From D towards DQG, one inequality at a time: diazirine (CH₂N₂) with N1–N2 at 1.3 Å, (8e, 8o)

The model geometry is C2v, with these bond lengths in Å: each C–N 1.46; N1–N2 1.22; each C–H 1.09. Angle: H1–C–N1 118°. Dihedral: H1–C–N1–N2 about −104°. From there N1–N2 is set to 1.3 Å, with the other exactly given coordinates fixed. H is the Coulomb Hamiltonian of 8 electrons in the 8 natural orbitals of a ¹A₁ CASSCF/cc-pVDZ solution, with 7 inner orbitals (4 a₁, 3 b₁) kept full. This finite model is defined by its integrals in double precision, and its lower bounds say nothing about the continuum.

Orbitals (C2v labels; main atomic weights):
1 (a₁): σ(C–H); H 1s 43%, C 2s 33%
2 (b₂): σ(C–H); C 2p 56%, H 1s 42%
3 (a₁): σ(N1–N2); N 2p 96%
4 (b₂): mixed; N 2p 95%
5 (a₂): mixed; N 2p 99%
6 (b₁): σ*(N1–N2); N 2p 78%, N 2s 18%
7 (a₁): σ*(C–H); H 1s 54%, C 2s 31%
8 (b₂): σ*(C–H); H 1s 53%, C 2p 40%

The determinant Φ with occupations |22220000⟩ lies at −147.8301 hartree. E is H's lowest singlet eigenvalue, in millihartree (mEh) from there, and −E will be called the correlation energy. Starting from the D lower bound, how much does each short violated inequality of type Q or G buy?

Energy bounds are rounded outwards (lower ones down, upper ones up). The gaps and percentages that follow come from the printed numbers.

⟨H⟩ is linear in the one- and two-electron density matrices (the moments), so its minimum under conditions that every state obeys is a lower bound, here certified in interval arithmetic. The minimizing moments are called the optimum. With annihilators a, occupations n = a†a and their total N, ⟨B†B⟩ ≥ 0 for any linear combination B of monomials aa (D), a†a† (Q) or a†a (G). The moments are spin-invariant, and obey the sum rules ⟨X(N − 8)⟩ = ⟨XS_z⟩ = 0 for X = 1 or a†a.

Full CI (480 ¹A₁ functions) gives a state Ψ with the leading weights |22220000⟩ 0.916, |22202000⟩ 0.041, |22111100⟩ 0.016, |11220011⟩ 0.0069, |22020200⟩ 0.0065, |20220002⟩ 0.0036 and occupations 1.985, 1.980, 1.967, 1.896, 0.104, 0.032, 0.019, 0.017. Ψ proves E ≤ −128.54 and is numerically exact, so a lower bound's gap to that is its own slack. D gives E ≥ −4410.2, a gap of 3331% of the correlation energy, and DQG gives E ≥ −133.77 (4.1%, in 0.2 s). Each step below finds a few monomials that expose a violation in the last optimum, imposes the condition on all their combinations (a small block of its matrix), and minimizes again. Progress is given as a share of the way from D to DQG. Moments are uncertified, and those of the D optimum include the occupations 3.942, 0.002, 3.994, 0.001, 0.000, 0.000, 0.060, 0.000.

Step 1. The optimum violates G on orbitals 1 [σ(C–H)] and 3 [σ(N1–N2)]. For B = a†₃↑a₁↓, B†B = n₁↓(1−n₃↑) = n₁↓ − n₁↓n₃↑ has the mean 0.016 in Ψ, but −5.662 in that optimum. Then E ≥ −3407.1, up by 1003.1, and 23% of the way.

Step 2. The optimum violates G on orbitals 1 [σ(C–H)] and 4 [mixed]. For B = a†₁↑a₄↓, B†B = (1−n₁↑)n₄↓ = n₄↓ − n₁↑n₄↓ has the mean 0.007 in Ψ, but −3.927 in that optimum. Then E ≥ −3319.1, up by 88.0, and 26% of the way.

Step 3. The optimum violates G on orbitals 2 [σ(C–H)] and 3 [σ(N1–N2)]. For B = a†₂↑a₃↓, B†B = (1−n₂↑)n₃↓ = n₃↓ − n₂↑n₃↓ has the mean 0.010 in Ψ, but −5.692 in that optimum. Then E ≥ −2730.8, up by 588.3, and 39% of the way.

Step 4. The optimum violates G on orbitals 1 [σ(C–H)] and 5 [mixed]. For B = a†₁↑a₅↓, B†B = (1−n₁↑)n₅↓ = n₅↓ − n₁↑n₅↓ has the rounded mean 0.000 in Ψ, but −3.680 in that optimum. Then E ≥ −2479.8, up by 251.0, and 45% of the way.

Step 5. The optimum violates G on orbitals 2 [σ(C–H)] and 4 [mixed]. For B = a†₂↑a₄↓, B†B = (1−n₂↑)n₄↓ = n₄↓ − n₂↑n₄↓ has the mean 0.009 in Ψ, but −2.260 in that optimum. Then E ≥ −2233.7, up by 246.1, and 51% of the way.

Step 6. The optimum violates G on orbitals 1, 2 [σ(C–H)]. Take B₁ = a†₂↓a₁↓ and B₂ = a†₁↑a₂↑.
rounded mean of | Ψ | after step 5
B₁†B₁ = n₁↓(1−n₂↓) = n₁↓ − n₁↓n₂↓ | 0.010 | −0.076
B₂†B₂ = (1−n₁↑)n₂↑ = n₂↑ − n₁↑n₂↑ | 0.007 | −0.364
B₁†B₂ = a†₁↓a₂↓a†₁↑a₂↑ = a†₁↑a†₁↓a₂↓a₂↑ | 0.004 | −2.002
The last column's −0.364 for B₂ is already impossible, and the cross term makes it worse. For B = B₁ + B₂, ⟨B†B⟩ = −0.076 − 0.364 − 2×2.002 = −4.444, against 0.025 in Ψ. Then E ≥ −2160.1, up by 73.6, and 53% of the way.

Step 7. The optimum violates G on orbitals 1 [σ(C–H)] and 6 [σ*(N1–N2)]. For B = a†₁↑a₆↓, B†B = (1−n₁↑)n₆↓ = n₆↓ − n₁↑n₆↓ has the rounded mean 0.000 in Ψ, but −2.372 in that optimum. Then E ≥ −2059.0, up by 101.1, and 55% of the way.

Step 8. The optimum violates G on orbitals 1 [σ(C–H)] and 3 [σ(N1–N2)]. Take B₁ = a†₃↑a₁↓ and B₂ = a†₁↑a₃↓.
rounded mean of | Ψ | after step 7
B₁†B₁ = n₁↓(1−n₃↑) = n₁↓ − n₁↓n₃↑ | 0.016 | 0.000
B₂†B₂ = (1−n₁↑)n₃↓ = n₃↓ − n₁↑n₃↓ | 0.007 | −0.465
B₁†B₂ = a†₁↓a₃↑a†₁↑a₃↓ = −a†₁↑a†₁↓a₃↓a₃↑ | 0.000 | 1.381
The last column's −0.465 for B₂ is already impossible, and the cross term makes it worse. For B = B₁ − B₂, ⟨B†B⟩ = 0.000 − 0.465 − 2×1.381 = −3.227, against 0.023 in Ψ. Then E ≥ −1969.6, up by 89.4, and 57% of the way.

Step 9. The optimum violates G on orbitals 3 [σ(N1–N2)] and 7 [σ*(C–H)]. For B = a†₃↑a₇↓, B†B = (1−n₃↑)n₇↓ = n₇↓ − n₃↑n₇↓ has the rounded mean 0.000 in Ψ, but −0.849 in that optimum. Then E ≥ −1935.8, up by 33.8, and 58% of the way.

Step 10. The optimum violates G on orbitals 1, 2 [σ(C–H)], 3 [σ(N1–N2)] and 4 [mixed]. Take B₁ = a†₄↑a₁↑ and B₂ = a†₃↑a₂↑.
rounded mean of | Ψ | after step 9
B₁†B₁ = n₁↑(1−n₄↑) = n₁↑ − n₁↑n₄↑ | 0.052 | −0.089
B₂†B₂ = n₂↑(1−n₃↑) = n₂↑ − n₂↑n₃↑ | 0.016 | −0.160
B₁†B₂ = a†₁↑a₄↑a†₃↑a₂↑ = −a†₁↑a†₃↑a₄↑a₂↑ | 0.000 | 1.257
The last column's −0.160 for B₂ is already impossible, and the cross term makes it worse. For B = B₁ − B₂, ⟨B†B⟩ = −0.089 − 0.160 − 2×1.257 = −2.763, against 0.068 in Ψ. Then E ≥ −1918.4, up by 17.4, and 58% of the way.

Some later steps, taken in the same way:
step | type | the block's lowest eigenvalue | E ≥ | of the way | gap over −E
15 | G | −0.90 | −1600.1 | 66% | 1145%
20 | G | −0.54 | −1405.7 | 70% | 994%
30 | G | −0.43 | −1205.8 | 75% | 838%
40 | Q | −0.38 | −874.0 | 83% | 580%

At step 10, withdrawing the block of step 1, 2, 3, 4, 5, 6, 7, 8, 9 or 10 would cost under 0.1, 515.3, 536.1, 174.8, 236.8, 71.1, 7.8, 91.1, 22.2 or 17.4 mEh. After step 40, the whole matrices still have an eigenvalue of −0.64 in Q and −1.7 in G.